Zero-point energy of ¹¹B³²S⁻ from local energies

The ¹Σ⁺ state of ¹¹B³²S⁻, not rotating, is modelled in cm⁻¹ on the whole line by

H = −5.949 d²/dx² + V, V = 40940y² + 600y³ + 2600y⁴, y = 1 − e⁻ˣ < 1.

Here x = 1.7(r − 1.696) for a bond length r in Å, and the reduced mass 8.1894 u gives the kinetic coefficient K = 5.949. V was fitted to CCSD(T)/def2-TZVPPD energies from 1.46 to 2.06 Å (rms error 5 cm⁻¹ about its unrounded minimum) and made to keep a single well outside that range; the rounded numbers define H.

Enclose the lowest eigenvalue E₀, and test the spectroscopic formulas for ¹¹B³²S⁻ against it. All claims are about this model, not about experiment.

Bounds, including any figure marked "at least", are rounded outwards (lower ones down, upper ones up). Slacks and percentages come from the printed numbers.

Expanding, V = 40940(x² − 0.9853x³ + 0.6249x⁴ + …). Perturbation theory then gives levels Y₀₀ + ωₑ(v + ½) − ωₑxₑ(v + ½)², with ωₑ = 2√(5.949·40940) = 987.01988, ωₑxₑ = 5.25391 and Dunham's constant Y₀₀ = 0.13050.

A Morse curve D(y − η)² has levels (2v + 1)√(KD)(1 − η) − K(v + ½)². With D = 40940 and η = −5×10⁻⁵, V minus that curve is about −0.0001023 − 4.094y + 600y³ + 2600y⁴, which is at least −0.12 (lowest at y = 0.043). So

E₀ ≥ √(5.949·40940)·1.00005 − 5.949/4 − 0.12 ≥ 491.92.

For A = d/dx + W(y), H = K A†A + U with U = V − KW² + K(1 − y)dW/dy, so E₀ ≥ min U. A linear W repeats the Morse comparison. A term wy² in W would cancel the 600y³ at w ≈ 0.608, and keeps U bounded below for |w| < √(2600/5.949) = 20.9. Take

W = −0.4927 + 82.985y + 0.6y²,
U ≈ 492.234 − 0.0689y − 31.47y² + 7.587y³ + 2598y⁴.

U has minima 492.140 at y = −0.078 and 492.137 at y = 0.077, so E₀ ≥ 492.13. That removes 52% of the Morse bound's slack. It is still 0.20 under the best upper bound below, 492.325542. In an uncertified grid solution the discarded K⟨A†A⟩ accounts for 0.00020 cm⁻¹, and the rest is the mean of U above the bound.

From above, take φ = exp(−82.51x − 83e⁻ˣ). Integrating by parts, 166⟨yⁿ⁺¹⟩ = (0.98 − n)⟨yⁿ⟩ + n⟨yⁿ⁻¹⟩, so ⟨y⟩ = 0.005904, ⟨y²⟩ = 0.00602338511, ⟨y³⟩ = 3.4117×10⁻⁵ and ⟨y⁴⟩ = 0.000108441. The kinetic energy is 5.949·82.51/2, and

E₀ ≤ ⟨H⟩ ≈ 245.425995 + 246.597386 + 0.020470 + 0.281947, at most 492.32580.

The local energy Hφ/φ ≈ 492.34 − 9.875y − 42.66y² + 600y³ + 2600y⁴ has variance σ² = 0.63449. Also V ≥ 41000(y + 0.0002)² − 2, which puts E₁ above 1466. Temple's inequality, E₀ ≥ ⟨H⟩ − σ²/(E₁ − ⟨H⟩), then lowers ⟨H⟩ by 0.63449/(1466 − 492.32580) ≈ 0.000652, to E₀ ≥ 492.32514.

Now multiply φ by a polynomial F(y). Any positive ψ gives Barta's bound E₀ ≥ min Hψ/ψ, which is the factorization with W = −ψ′/ψ; a linear program chooses F for it. Temple's bound uses the F of lowest energy (Ritz's). Each slack is the distance below 492.325542, relative to the anharmonic shift |E₀ − ωₑ/2| = 1.18.

degree ≤ | Barta | slack | Temple | slack | Ritz (upper) | time
0 | 491.68 | 55% | 492.32514 | 0.034% | 492.32580 | 200 ms
2 | 491.95 | 32% | 492.32515 | 0.033% | 492.32574 | 400 ms
4 | 492.09 | 20% | 492.325534 | 0.00068% | 492.325544 | 400 ms
6 | 492.3173 | 0.70% | 492.325541 | 8.5×10⁻⁵% | 492.325542 | 700 ms
8 | 492.32521 | 0.028% | 492.325541 | 8.5×10⁻⁵% | 492.325542 | 1.3 s

Barta's certificate for degree ≤ 6 is F = 1 + 0.003086y + 0.00179y² − 0.1916y³ − 0.807y⁴ − 0.535y⁵ + 0.53y⁶. Its local energy dips to 492.31742 at y = −0.158, 492.31732 at y = −0.014 and 492.31749 at y = 0.114, while φ has an rms width of 0.077 in y. Sturm's theorem shows that neither F nor (H − 492.3173)(Fφ)/φ has a root with y ≤ 1.

Barta's bound passes Temple's for φ alone at degree 8. For ¹¹B³²S⁻ the best enclosure is 492.325541 ≤ E₀ ≤ 492.325542 cm⁻¹. Hence ωₑ/2 = 493.51 is too high by at least 1.1, ωₑ/2 − ωₑxₑ/4 = 492.196 is too low by at least 0.12 and ωₑ/2 − ωₑxₑ/4 + Y₀₀ = 492.32696 is too high by at least 0.0014.

Gaps and ratios use the printed bounds unless stated. Intermediate decimals and uncertified values are each rounded from full precision. The final lower bound is the table's at degree 6, and the worked certificates are lower rungs.